The spinless Salpeter equation for a particle of mass 1 in the tanh-regularized Coulomb potential

In the continuum in three dimensions (ħ = c = 1), H = √(p² + 1) + V(r), with V = −0.4 tanh(0.2r)/r. Bound the lowest level E for ℓ = 0, 1 and 2. Gaps are relative to the binding energy below 1.

Bounds are rounded outwards (lower ones down, upper ones up). Gaps and other percentages come from the printed numbers.

Two local substitutes for the root give lower bounds. One is Herbst's inequality, which in the sector ℓ is |p| ≥ C/r with C = 2Γ(ℓ/2 + 1)²/Γ(ℓ/2 + ½)². It's applied after √(p² + 1) ≥ s|p| + √(1 − s²) for any s in [0, 1]. The other uses that the square root is operator monotone: for any φ(r), 1 + p² ≥ M = 1 + φ′ + (2ℓ + 2)φ/r − φ², so H ≥ V + √M if M ≥ 0. From above, the root lies below each tangent (1 + p² + μ²)/(2μ), which gives a Schrödinger operator, and Ritz's method can take it exactly in momentum space. All bounds are proved in interval arithmetic. Brackets show the gap to the best bound on the other side.

For ℓ = 0, where the binding energy is about 0.0342 (uncertified):
- With C = 2/π and s = 0.15, V + 0.15C/r ≥ −0.04258, with its minimum at r ≈ 4.2, and the mass adds about 0.98869, so E ≥ 0.9461 (58%).
- φ = 0.0322r e^(−0.05r) gives M = 1 + 0.0966e^(−0.05r) − 0.00161r e^(−0.05r) − 0.00103684r²e^(−0.1r) and E ≥ 0.9636 (6.4%), tightest at r ≈ 2.4 and 19.
- φ = 0.023r e^(−0.05r) + 1.056r/(100 + r²) gives M = 1 + 0.069e^(−0.05r) − 0.00115r e^(−0.05r) − 0.000529r²e^(−0.1r) + 3.168/(100 + r²) − 0.048576r²e^(−0.05r)/(100 + r²) − 3.227136r²/(100 + r²)² and E ≥ 0.96560 (0.57%), tightest at r ≈ 4.1 and 12.
- The best φ solves a Klein–Gordon problem: a validated node count shows 1 + p² ≥ max(0.9657928 − V, 0)², so E ≥ 0.9657928 (0.0061%).
- The nonrelativistic tangent μ = 1 adds 1 to the level of p²/2 + V, at most −0.03400365, so E ≤ 0.9659964 (0.60%).
- The tangent μ = 1.014 adds about 1.00009665 to the level of p²/2.028 + V, at most −0.03420013, so E ≤ 0.9658966 (0.30%).
- The radial function e^(−0.17r) has ⟨V⟩ ≈ −0.04726104 and ⟨p²⟩ = 0.0289, so Jensen's inequality would put its kinetic term below 1.01434709. Its momentum density, ∝ p²/(p² + 0.0289)⁴, gives about 1.01407841, so E ≤ 0.9668174 (3.0%).
- Polynomials of 4, 6 and 8 terms times e^(−0.3r) give E ≤ 0.965798277, 0.965794916 and 0.965794886 (1.8 s).
So 0.9657928 ≤ E ≤ 0.965794886, a gap of 0.0061%. The last Ritz step gained 1.4% of that.

For ℓ = 1, where the binding energy is about 0.0174 (uncertified):
- With C = π/2 and s = 0.19, V + 0.19C/r ≥ −0.00893, with its minimum at r ≈ 8.8, and the mass adds about 0.98178, so E ≥ 0.9728 (56%).
- φ = 0.18r/√(25 + r²) gives M = 1 + 0.9/√(25 + r²) − 0.0324r²/(25 + r²) − 0.18r²/(25 + r²)^(3/2) and E ≥ 0.98200 (3.6%), tightest at r ≈ 11.
- φ = 0.13r/√(25 + r²) + 1.91r/(400 + r²) gives M = 1 + 0.65/√(25 + r²) − 0.0169r²/(25 + r²) + 9.55/(400 + r²) − 0.13r²/(25 + r²)^(3/2) − 0.4966r²/((400 + r²)√(25 + r²)) − 7.4681r²/(400 + r²)² and E ≥ 0.98245 (1.0%), tightest at r ≈ 8.7 and 19.
- The best φ gives E ≥ 0.98262548 (0.0045%).
- The nonrelativistic tangent μ = 1 adds 1 to the level of p²/2 + V, at most −0.017222980, so E ≤ 0.98277702 (0.87%).
- The tangent μ = 1.013 adds about 1.000083416 to the level of p²/2.026 + V, at most −0.017390240, so E ≤ 0.98269318 (0.39%).
- The radial function r e^(−0.16r) has ⟨V⟩ ≈ −0.029837652 and ⟨p²⟩ = 0.0256, so Jensen's inequality would put its kinetic term below 1.012719113. Its momentum density, ∝ p⁴/(p² + 0.0256)⁶, gives about 1.012622742, so E ≤ 0.98278509 (0.92%).
- Polynomials of 4, 6 and 8 terms times r e^(−0.3r) give E ≤ 0.98265681, 0.98262674 and 0.98262627 (1.7 s).
So 0.98262548 ≤ E ≤ 0.98262627, a gap of 0.0045%.

For ℓ = 2, where the binding energy is about 0.00883 (uncertified):
- With C = 8/π and s = 0.16, V + 0.16C/r ≥ 0, with its minimum at r → ∞, and the mass adds about 0.987117, so E ≥ 0.98711 (46%).
- φ = 2r/(15√(4 + r²)) gives M = 1 + 14/(15√(4 + r²)) − 4r²/(225(4 + r²)) − 2r²/(15(4 + r²)^(3/2)) and E ≥ 0.99107 (1.2%), tightest at r ≈ 17 and ∞.
- φ = 0.133r/√(4 + r²) + 0.036r/(400 + r²) gives M = 1 + 0.931/√(4 + r²) − 0.017689r²/(4 + r²) − 0.133r²/(4 + r²)^(3/2) + 0.252/(400 + r²) − 0.009576r²/((400 + r²)√(4 + r²)) − 0.073296r²/(400 + r²)² and E ≥ 0.991093 (0.89%), tightest at r ≈ 19.
- The best φ gives E ≥ 0.99117146 (0.0018%).
- The nonrelativistic tangent μ = 1 adds 1 to the level of p²/2 + V, at most −0.008768336, so E ≤ 0.99123167 (0.68%).
- The tangent μ = 1.0085 adds about 1.000035821 to the level of p²/2.017 + V, at most −0.008839417, so E ≤ 0.99119641 (0.28%).
- The radial function r² e^(−0.13r) has ⟨V⟩ ≈ −0.017210411 and ⟨p²⟩ = 0.0169, so Jensen's inequality would put its kinetic term below 1.008414598. Its momentum density, ∝ p⁶/(p² + 0.0169)⁸, gives about 1.008387558, so E ≤ 0.99117715 (0.064%).
- Polynomials of 4, 6 and 8 terms times r² e^(−0.2r) give E ≤ 0.991176558, 0.991171658 and 0.991171620 (2.0 s).
So 0.99117146 ≤ E ≤ 0.991171620, a gap of 0.0018%. The last Ritz step gained 24% of that.

The step from ℓ = 0 to ℓ = 1 is therefore between 0.0168305 and 0.0168335.